Frustrating spins 1 on a pair of butterflies sharing a wing tip

All 7 sites have spin s = 1. H = Σ J Sᵢ·Sⱼ over 10 bonds:
J = 4 on 1–3, 2–4, 4–6, 5–7
J = 3 on 1–2, 5–6
J = x on 1–4, 2–3, 4–5, 6–7
As x rises from 0, bound the first point x* at which the ground state's total spin changes.

Bounds are rounded outwards (lower ones down, upper ones up), and the intercepts and slopes of the states' lines are rounded up.

Write H = A + xB. For x ≤ 0, Lieb–Mattis applies to the sublattices {1,4,5} and {2,3,6,7}, of spins 3×1 = 3 and 4×1 = 4, so S = 1. Let E be the lowest energy with S = 1, and F that of the other 7 sectors. Certified diagonalization (<0.1 s) gives, at x = 0:
S | multiplets | energy ≥ | slope ⟨B⟩ ≤
0 | 36 | −30.535 | 2.432
1 | 91 | −32.075 | 3.056
2 | 105 | −27.543 | 3.316
3 | 84 | −21.370 | 3.357
4 | 49 | −13.350 | 3.489
The 3 sectors left out have energy ≥ −3.493.

Split B into solvable pieces, with S(…) summing spins:
  S₄·S(1,5) ≥ −1×(2 + 1) = −3
  S₂·S₃ ≥ −1×(1 + 1) = −2; likewise S₆·S₇
So B ≥ −3 − 2×2 = −7. By Weyl, F ≥ −30.535 − 7x while E's state at x = 0 gives E ≤ −32.074 + 3.056x, so x* ≥ 1.539/10.056 ≥ 0.153.

E and F are concave, so they lie above their chords and below their states' lines ⟨A⟩ + x⟨B⟩. The spin holds while one of E's lines is under F's chords, and has changed once one of F's lines is under E's chords.
x = 6: E ≥ −48.278 with line −11.86 − 6.069x, and F ≥ −43.877 (S = 0) with line −12.766 − 5.185x.
  −32.074 + 3.056x minus F's chord is −1.539 at 0 and 30.139 at 6, so x* ≥ 6×1.539/31.678 ≥ 0.29.
x = 3: E ≥ −31.791 with line −18.438 − 4.45x, and F ≥ −30.393 (S = 0) with line −20.142 − 3.416x.
  −32.074 + 3.056x minus F's chord is −1.539 at 0 and 7.487 at 3, so x* ≥ 3×1.539/9.026 ≥ 0.51.
x = 2: E ≥ −28.593 with line −26.117 − 1.237x, and F ≥ −27.949 (S = 0) with line −25.988 − 0.979x.
  −32.074 + 3.056x minus F's chord is −1.539 at 0 and 1.987 at 2, so x* ≥ 2×1.539/3.526 ≥ 0.87.
x = 1: E ≥ −29.396 with line −31.532 + 2.138x, and F ≥ −28.485 (S = 0) with line −30.047 + 1.563x.
  [0, 1] is safe: at worst, at 1, −29.394 < −28.485.
  −31.532 + 2.138x minus F's chord is −0.909 at 1 and 0.693 at 2, so x* ≥ 1 + 1×0.909/1.602 ≥ 1.56.
x = 1.5: E ≥ −28.5769 with line −30.0712 + 0.9963x, and F ≥ −27.9019 (S = 0) with line −28.9083 + 0.6711x.
  [1.5, 2] is safe: at worst, where two of E's lines meet at 3.9542/2.2333, −28.307 < −27.928.
  [2, 3] is safe: at worst, where two of E's lines meet at 7.679/3.213, −29.073 < −28.903.
  [3, 6] is safe: at worst, where two of E's lines meet at 6.578/1.619, −36.518 < −35.171.

So S = 1 for every x up to 6, and x* is larger, if it exists. Classical spins start to cant near 1.09. Further diagonalization finds a ground state with S = 1 at x = 9, 15 and 30.